The curvature of the energy in N for the Bose–Hubbard model on the complete bipartite graph of 2 + 4 sites

The bonds ⟨ij⟩ are 1–3, 1–4, 1–5, 1–6, 2–3, 2–4, 2–5, 2–6. N bosons have H = −Σ t(bᵢ†bⱼ + bⱼ†bᵢ) + Σ U nᵢ(nᵢ − 1)/2. With E(N) the lowest eigenvalue, is G = E(N + 1) + E(N − 1) − 2E(N) positive?
  (a) N = 2; t = 1; U = 3
  (b) N = 2; t = 2; U = −1

Bounds are rounded outwards (lower ones down, upper ones up). Percentages come from the rounded numbers as printed.

(a) Take N = 1. Use the symmetric wavefunction ψ of the N positions, labelled by the sites' occupations. A hop from a site with n bosons then carries a factor n. No off-diagonal element is positive, so by Perron–Frobenius some ground state is nonnegative and has every symmetry. Up to the site permutations (3 4 5 6), (1 2) and (3 4), the amplitudes (with their weights) are ψ₁ on 100000 (2), ψ₂ on 001000 (4). The weight w counts the configurations that share an amplitude, times N!/Π nᵢ!. H is symmetric for the squared norm Σ wψ², and ⟨H⟩ = Σ wψ(Hψ)/Σ wψ². On the amplitudes, H acts as
  (Hψ)₁ = −4ψ₂
  (Hψ)₂ = −2ψ₁
For any positive ψ, the lowest level is a weighted average of the entry-by-entry ratios Hψ/ψ, as the overlap of ψ with that nonnegative ground state shows. So the least ratio is a lower bound (Barta), while ⟨H⟩ is an upper bound. ψ = (17, 12) gives Hψ = (−48, −34), with ratios of about −2.82, −2.83. The least gives E(1) ≥ −17/6 ≥ −2.8334, and ⟨H⟩ = (−1632 − 1632)/(578 + 576) = −1632/577 ≤ −2.8284.

Take N = 2. The amplitudes (with their weights) are ψ₁ on 200000 (2), ψ₂ on 110000 (2), ψ₃ on 101000 (16), ψ₄ on 002000 (4), ψ₅ on 001100 (12). Now
  (Hψ)₁ = 3ψ₁ − 8ψ₃
  (Hψ)₂ = −8ψ₃
  (Hψ)₃ = −ψ₁ − ψ₂ − ψ₄ − 3ψ₅
  (Hψ)₄ = −4ψ₃ + 3ψ₄
  (Hψ)₅ = −4ψ₃
ψ = (25, 38, 25, 13, 19) gives Hψ = (−125, −200, −133, −61, −100), with ratios of about −5, −5.26, −5.32, −4.69, −5.26. The least gives E(2) ≥ −5.32, and ⟨H⟩ = (−6250 − 15200 − 53200 − 3172 − 22800)/(1250 + 2888 + 10000 + 676 + 4332) ≤ −5.2555.

Take N = 3. The amplitudes (with their weights) are ψ₁ on 300000 (2), ψ₂ on 210000 (6), ψ₃ on 201000 (24), ψ₄ on 111000 (24), ψ₅ on 102000 (24), ψ₆ on 101100 (72), ψ₇ on 003000 (4), ψ₈ on 002100 (36), ψ₉ on 001110 (24). Now
  (Hψ)₁ = 9ψ₁ − 12ψ₃
  (Hψ)₂ = 3ψ₂ − 4ψ₃ − 8ψ₄
  (Hψ)₃ = −ψ₁ − ψ₂ + 3ψ₃ − 2ψ₅ − 6ψ₆
  (Hψ)₄ = −2ψ₂ − 2ψ₅ − 6ψ₆
  (Hψ)₅ = −2ψ₃ − 2ψ₄ + 3ψ₅ − ψ₇ − 3ψ₈
  (Hψ)₆ = −2ψ₃ − 2ψ₄ − 2ψ₈ − 2ψ₉
  (Hψ)₇ = −6ψ₅ + 9ψ₇
  (Hψ)₈ = −2ψ₅ − 4ψ₆ + 3ψ₈
  (Hψ)₉ = −6ψ₆
ψ = (14, 30, 19, 29, 13, 21, 5, 11, 18) gives Hψ = (−102, −218, −139, −212, −95, −154, −33, −77, −126), with ratios of about −7.29, −7.27, −7.32, −7.31, −7.31, −7.33, −6.6, −7, −7. The least gives E(3) ≥ −22/3 ≥ −7.3334, and ⟨H⟩ = (−2856 − 39240 − 63384 − 147552 − 29640 − 232848 − 660 − 30492 − 54432)/(392 + 5400 + 8664 + 20184 + 4056 + 31752 + 100 + 4356 + 7776) ≤ −7.2702.

Hence G ≥ −7.3334 − 2.8334 − 2·(−5.2555) = 0.3442 and G ≤ −7.2702 − 2.8284 − 2·(−5.32) = 0.5414, a range of 48% of the uncertified numerical value 0.415. So G > 0, and at any chemical potential μ strictly between −2.4221 and −2.0779, E − μN is lower at N = 2 than at 1 or 3.

(b) Take N = 1. Up to the site permutations (3 4 5 6), (1 2) and (3 4), the amplitudes (with their weights) are ψ₁ on 100000 (2), ψ₂ on 001000 (4). Now
  (Hψ)₁ = −8ψ₂
  (Hψ)₂ = −4ψ₁
ψ = (17, 12) gives Hψ = (−96, −68), with ratios of about −5.65, −5.67. The least gives E(1) ≥ −17/3 ≥ −5.6667, and ⟨H⟩ = (−3264 − 3264)/(578 + 576) = −3264/577 ≤ −5.6568.

Take N = 2. The amplitudes (with their weights) are ψ₁ on 200000 (2), ψ₂ on 110000 (2), ψ₃ on 101000 (16), ψ₄ on 002000 (4), ψ₅ on 001100 (12). Now
  (Hψ)₁ = −ψ₁ − 16ψ₃
  (Hψ)₂ = −16ψ₃
  (Hψ)₃ = −2ψ₁ − 2ψ₂ − 2ψ₄ − 6ψ₅
  (Hψ)₄ = −8ψ₃ − ψ₄
  (Hψ)₅ = −8ψ₃
ψ = (20, 18, 13, 10, 9) gives Hψ = (−228, −208, −150, −114, −104), with ratios of about −11.4, −11.56, −11.54, −11.4, −11.56. The least gives E(2) ≥ −104/9 ≥ −11.5556, and ⟨H⟩ = (−9120 − 7488 − 31200 − 4560 − 11232)/(800 + 648 + 2704 + 400 + 972) ≤ −11.5133.

Take N = 3. The amplitudes (with their weights) are ψ₁ on 300000 (2), ψ₂ on 210000 (6), ψ₃ on 201000 (24), ψ₄ on 111000 (24), ψ₅ on 102000 (24), ψ₆ on 101100 (72), ψ₇ on 003000 (4), ψ₈ on 002100 (36), ψ₉ on 001110 (24). Now
  (Hψ)₁ = −3ψ₁ − 24ψ₃
  (Hψ)₂ = −ψ₂ − 8ψ₃ − 16ψ₄
  (Hψ)₃ = −2ψ₁ − 2ψ₂ − ψ₃ − 4ψ₅ − 12ψ₆
  (Hψ)₄ = −4ψ₂ − 4ψ₅ − 12ψ₆
  (Hψ)₅ = −4ψ₃ − 4ψ₄ − ψ₅ − 2ψ₇ − 6ψ₈
  (Hψ)₆ = −4ψ₃ − 4ψ₄ − 4ψ₈ − 4ψ₉
  (Hψ)₇ = −12ψ₅ − 3ψ₇
  (Hψ)₈ = −4ψ₅ − 8ψ₆ − ψ₈
  (Hψ)₉ = −12ψ₆
ψ = (38, 32, 23, 21, 16, 15, 13, 11, 11) gives Hψ = (−666, −552, −407, −372, −284, −264, −231, −195, −180), with ratios of about −17.53, −17.25, −17.70, −17.71, −17.75, −17.6, −17.77, −17.73, −16.36. The least gives E(3) ≥ −231/13 ≥ −17.7693, and ⟨H⟩ = (−50616 − 105984 − 224664 − 187488 − 109056 − 285120 − 12012 − 77220 − 47520)/(2888 + 6144 + 12696 + 10584 + 6144 + 16200 + 676 + 4356 + 2904) ≤ −17.5690.

Hence G ≥ −17.7693 − 5.6667 − 2·(−11.5133) = −0.4094 and G ≤ −17.569 − 5.6568 − 2·(−11.5556) = −0.1146, a range of 145% of the numerical value −0.204. So G < 0, and N = 2 minimizes E − μN at no chemical potential μ.